CH₃ torsion in 1-methylnaphthalene: the A–E splitting

The CH₃ group of 1-methylnaphthalene (SMILES Cc1cccc2ccccc12) turns about its C–C bond. In cm⁻¹, on 2π-periodic functions,

H = −5.34 d²/dφ² + V, V = 756(1 − cos 3φ)/2 − 17(1 − cos 6φ)/2.

V was fitted to MP2/def2-TZVP energies along a relaxed scan, and F = 5.34 comes from the reduced moment of inertia; the rounded numbers define H.

H mixes the waves exp(imφ) only within a class of m modulo 3. Let E_A and E_E be the lowest levels for m ≡ 0 and m ≡ 1, and bound δ = E_E − E_A. All claims are about this model, not about experiment.

Bounds, including derived ones, are rounded outwards (lower ones down, upper ones up). Widths, ratios and the difference of two Ritz values come from the printed numbers.

With c = cos 3φ, V = 361 − 378c + 17c² ≥ 0. The positive function exp(bc) has local energy Hψ/ψ = V + 48.06(bc − b²(1 − c²)). At b = 1.77 that is 210.4328 − 292.9338c + 167.5672c², least at c = 0.874, so by Barta's inequality both levels are at least 82.40.

In plane waves the diagonal is 5.34m² + 369.5, and m is coupled to m ± 3 by −189 and to m ± 6 by 4.25. For E_E keep the 5 waves m = −5, −2, 1, 4, 7, whose diagonal entries are 503, 390.86, 374.84, 454.94, 631.16. The lowest eigenvector of this block is about (0.257, 0.572, 0.651, 0.406, 0.137), and gives E_E ≤ 93.7.

Since V ≥ 0 and E_E ≤ 93.7, on the omitted waves H − E_E is at least the diagonal matrix 5.34m² − 93.7, which is 248.06 at m = −8, 440.3 at m = 10, 552.44 at m = −11 and 808.76 at m = 13, and larger beyond. Eliminating them (a Schur complement) therefore takes at most Σₘ H_am H_mb/(5.34m² − 93.7) from the block, as a matrix in a and b. The corners lose 189²/248.06 + 4.25²/552.44 = 144.03 at m = −5 and 189²/440.3 + 4.25²/808.76 = 81.151 at m = 7; the off-diagonal entries beside them lose −3.24 and −1.82, and the diagonal loses 0.0728 at m = −2 and 0.0410 at m = 4. With 79.2 subtracted from its diagonal, the lowered block has the positive pivots 279.8, 188.2, 111.4, 69.16, 1.5. So E_E ≥ 79.2.

Keeping more waves of least |m| in each class gives:

waves | E_A | E_E | δ | width/final δ | time
1 | ≤ 369.5 | ≤ 374.9 | no bound | – | 2 ms
3 | [−231, 128] | [−13350, 131] | [−13478, 362] | 5.4×10⁷ | 6 ms
5 | [83.79, 92.43] | [79.2, 93.7] | [−14, 10] | 94000 | 20 ms
7 | [88.52, 88.80] | [88.42, 88.92] | [−0.38, 0.40] | 3100 | 30 ms
9 | [88.6211, 88.6253] | [88.6197, 88.6293] | [−0.006, 0.009] | 59 | 40 ms
11 | [88.622143, 88.622174] | [88.622386, 88.622474] | [0.00021, 0.00034] | 0.51 | 60 ms
13 | [88.622149439, 88.622149536] | [88.62240409, 88.62240446] | [0.00025455, 0.00025503] | 0.0019 | 80 ms
15 | [88.6221494533, 88.6221494535] | [88.6224041479, 88.6224041486] | [0.0002546944, 0.0002546953] | 3.5×10⁻⁶ | 100 ms

With 1 wave the omitted floor, 48.06 at |m| = 3, is not above the rounded upper bound 369.5, so E_A has no Schur bound. Barta's bound misses E_A by 6.2, or 24000 times δ, and the Schur bound overtakes it with 5 waves. The two levels' brackets separate with 11 waves. The difference of two Ritz values is no bound: with 9 waves it is 0.0040. For 1-methylnaphthalene the splitting is 7.6355 to 7.6356 MHz, 4.77×10⁻⁵ of the free rotor's value 5.34 cm⁻¹.

Changing one thing at a time:

change | waves | E_A | δ | lower end/0.0002546944
CD₃ (F = 2.69) | 19 | [63.400, 63.401] | [3.649×10⁻⁷, 3.650×10⁻⁷] | 0.00143
CT₃ (F = 1.81) | 23 | [52.180, 52.181] | [2.672×10⁻⁹, 2.673×10⁻⁹] | 1.05×10⁻⁵
cos 6φ term dropped | 15 | [92.197, 92.198] | [0.000220755, 0.000220766] | 0.867
coefficient 756 lowered to 640 | 13 | [80.745, 80.746] | [0.0007982, 0.0007983] | 3.13
coefficient 756 raised to 870 | 15 | [95.765, 95.766] | [8.919×10⁻⁵, 8.921×10⁻⁵] | 0.350

Without the term in cos 6φ H is Mathieu's operator with q = 756/48.06 ≈ 15.7303. The deep-well formula 288.36·√(2/π)·q^(3/4)·exp(−4√q) gives 0.0002342, which is 1.06 times the certified 0.000220755.

Gaps and ratios use the printed bounds unless stated. Intermediate decimals and uncertified values are each rounded from full precision. The final splitting is the row with 15 waves.